Cutting the cation of borepin into fragments: lower bounds in the Hubbard model

The neutral parent is C₆H₇B, with the SMILES B1C=CC=CC=C1. Its seven heavy atoms, numbered in that order, have one π orbital each, and the seven bonds are 1–2–…–7 and 1–7. The Hamiltonian is H = −t Σ hᵢⱼ + Σ εᵢnᵢ + U Σ nᵢ↑nᵢ↓, where hᵢⱼ = Σσ (c†ᵢσ cⱼσ + h.c.) hops along a bond. Here t = 1 and U = 6, so energies are in units of t. The site energy εᵢ is 4 on boron 1, and 0 elsewhere.

We bound E₀, the lowest energy of this finite lattice model with five π electrons, using interacting pieces of at most four atoms.

Bounds are rounded outwards (lower ones down, upper ones up). Gaps and percentages come from the printed numbers.

From above, the best determinant found gives −2.935 and a Lanczos vector of spin 1/2 over 735 determinants gives E₀ ≤ −3.860, with a hopping energy of −5.51. For a lower bound, put xᵢ = nᵢ − 1 and qᵢ = xᵢ²/2. Since Σxᵢ = −2, the on-site terms equal 6Σqᵢ + 4x₁ − 2, and any multiple μ(Σxᵢ + 2) can be subtracted. If H is cut into pieces, E₀ is at least the sum of their lowest eigenvalues, each taken over all electron numbers N and spins S (Anderson's bound).

Start with the stars (an atom and its neighbours). Each term is shared equally among those of the seven pieces that contain it. Here μ = −1.8, which leaves a constant of 1.6. Like pieces share a row.

piece | how many | N, S | energy ≥
−0.5(h₁₂ + h₂₃) + 2(q₁ + q₂ + q₃) + (29/15)x₁ + 0.6(x₂ + x₃) | 2 | 2, 0 | −1.520
−0.5(h₁₂ + h₁₇) + 2(q₁ + q₂ + q₇) + (29/15)x₁ + 0.6(x₂ + x₇) | 1 | 2, 0 | −1.316
−0.5(h₂₃ + h₃₄) + 2(q₂ + q₃ + q₄) + 0.6(x₂ + x₃ + x₄) | 4 | 3, 1/2 | −0.619

So E₀ ≥ 1.6 − 2×1.520 − 1.316 − 4×0.619 = −5.232. The pieces' ground states disagree: ⟨h₂₃⟩ is 1.05 in {2, 3, 4} but 1.39 in {1, 2, 3} (the symmetry-averaged trial state has 0.96), and ⟨q₁⟩ is 0.390 in {1, 2, 7} but 0.445 in {1, 6, 7} (the trial state has 0.452). Moving a little of a term to the piece where it contributes the higher energy raises the sum.

The next table tunes the shares, then adds a free-electron piece that spans the whole graph (its minimum is −Σ|one-electron levels|), and then lets overlapping pieces trade terms Sᵢ·Sⱼ, xᵢxⱼ and longer hops that cancel in the sum. Each entry has its own tuned μ.

pieces | how many | atoms in each | equal | tuned | free piece | trades | gap/hopping energy | seconds
bonds | 7 | 2 | −5.829 | −5.562 | −5.275 | −5.275 | 26% | 0.5
stars | 7 | 3 | −5.174 | −4.648 | −4.648 | −4.397 | 9.7% | 1.2
connected sets of four | 7 | 4 | −4.654 | −4.220 | −4.220 | −4.184 | 5.9% | 2.5

For the connected sets of four, the three steps remove 55%, 0% and 5% of the equal shares' gap.

Here is a whole certificate on the connected sets of four, with the shares from the column “trades” rounded. Here μ = −2.23, which leaves a constant of 2.46. Copies are images under the symmetry (2↔7, 3↔6, 4↔5). A piece's slack is its mean in the symmetry-averaged trial state less its bound.

piece | copies | N, S | energy ≥ | slack
−0.33h₁₂ + 0.12h₁₃ − 0.05h₁₄ − 0.35h₂₃ + 0.02h₂₄ − 0.3h₃₄ + 0.57q₁ + 2.95q₂ + 2.27q₃ + 1.07q₄ + 0.46x₁ + 0.95x₂ + 0.86x₃ + 0.39x₄ − 0.29x₁x₂ − 0.09x₁x₃ + 0.62x₂x₃ + 0.26x₂x₄ − 0.08x₃x₄ + 0.06S₁·S₂ − 0.14S₁·S₃ − 0.06S₂·S₃ − 0.17S₂·S₄ − 0.18S₃·S₄ | 2 | 2, 1 | −0.540 | 0.031
−0.36h₁₂ + 0.01h₁₃ − 0.26h₁₇ − 0.16h₂₃ + 0.02(h₂₇ + h₃₇) + 2.43q₁ + 1.24q₂ + 0.39q₃ + 0.17q₇ + 2.44x₁ + 0.48x₂ + 0.22x₃ + 0.33x₇ + 0.06x₁x₂ + 0.09x₁x₃ + 0.23x₁x₇ − 0.11x₂x₃ − 0.1S₁·S₂ + 0.14S₁·S₃ + 0.04S₁·S₇ − 0.09S₂·S₃ | 2 | 2, 1 | −1.436 | 0.031
−0.48h₂₃ + 0.04h₂₄ − 0.42h₃₄ − 0.04h₃₅ − 0.38h₄₅ + 1.64q₂ + 2.9q₃ + 2.4q₄ + 0.79q₅ + 0.47x₂ + x₃ + 0.77x₄ + 0.13x₅ − 0.51x₂x₃ − 0.26x₂x₄ + 0.28x₃x₄ − 0.2x₃x₅ − 0.48x₄x₅ + 0.15S₂·S₃ + 0.17S₂·S₄ + 0.24S₃·S₄ + 0.07S₃·S₅ − 0.09S₄·S₅ | 2 | 4, 0 | −0.734 | 0.048
−0.23(h₃₄ + h₅₆) + 0.08(h₃₅ + h₄₆) − 0.01h₃₆ − 0.18h₄₅ + 0.44(q₃ + q₆) + 1.74(q₄ + q₅) + 0.14(x₃ + x₆) + 0.91(x₄ + x₅) − 0.2(x₃x₄ + x₅x₆) + 0.2(x₃x₅ + x₄x₆) + 0.96x₄x₅ − 0.06(S₃·S₄ + S₅·S₆) − 0.07(S₃·S₅ + S₄·S₆) + 0.18S₄·S₅ | 1 | 3, 3/2 | −0.438 | 0.040
−0.05(h₁₂ + h₁₇ + h₃₄ + h₅₆) − 0.13(h₁₃ + h₁₆) + 0.05(h₁₄ + h₁₅) − 0.01(h₂₃ + h₆₇) − 0.06(h₂₄ + h₄₅ + h₅₇) − 0.02(h₂₆ + h₃₇) − 0.04(h₂₇ + h₃₅ + h₄₆) + 0.01h₃₆ + 0.43x₁ + 0.01(x₃ + x₆) + 0.03(x₄ + x₅) | 1 | free | −0.830 | 0.108

So E₀ ≥ 2.46 − 2×0.540 − 2×1.436 − 2×0.734 − 0.438 − 0.830 = −4.228. The slacks of all copies add up to 0.368, which is this certificate's gap, and 29% of that lies in the free piece. The best entry in the table of all the cuts gives −4.184 ≤ E₀ ≤ −3.860.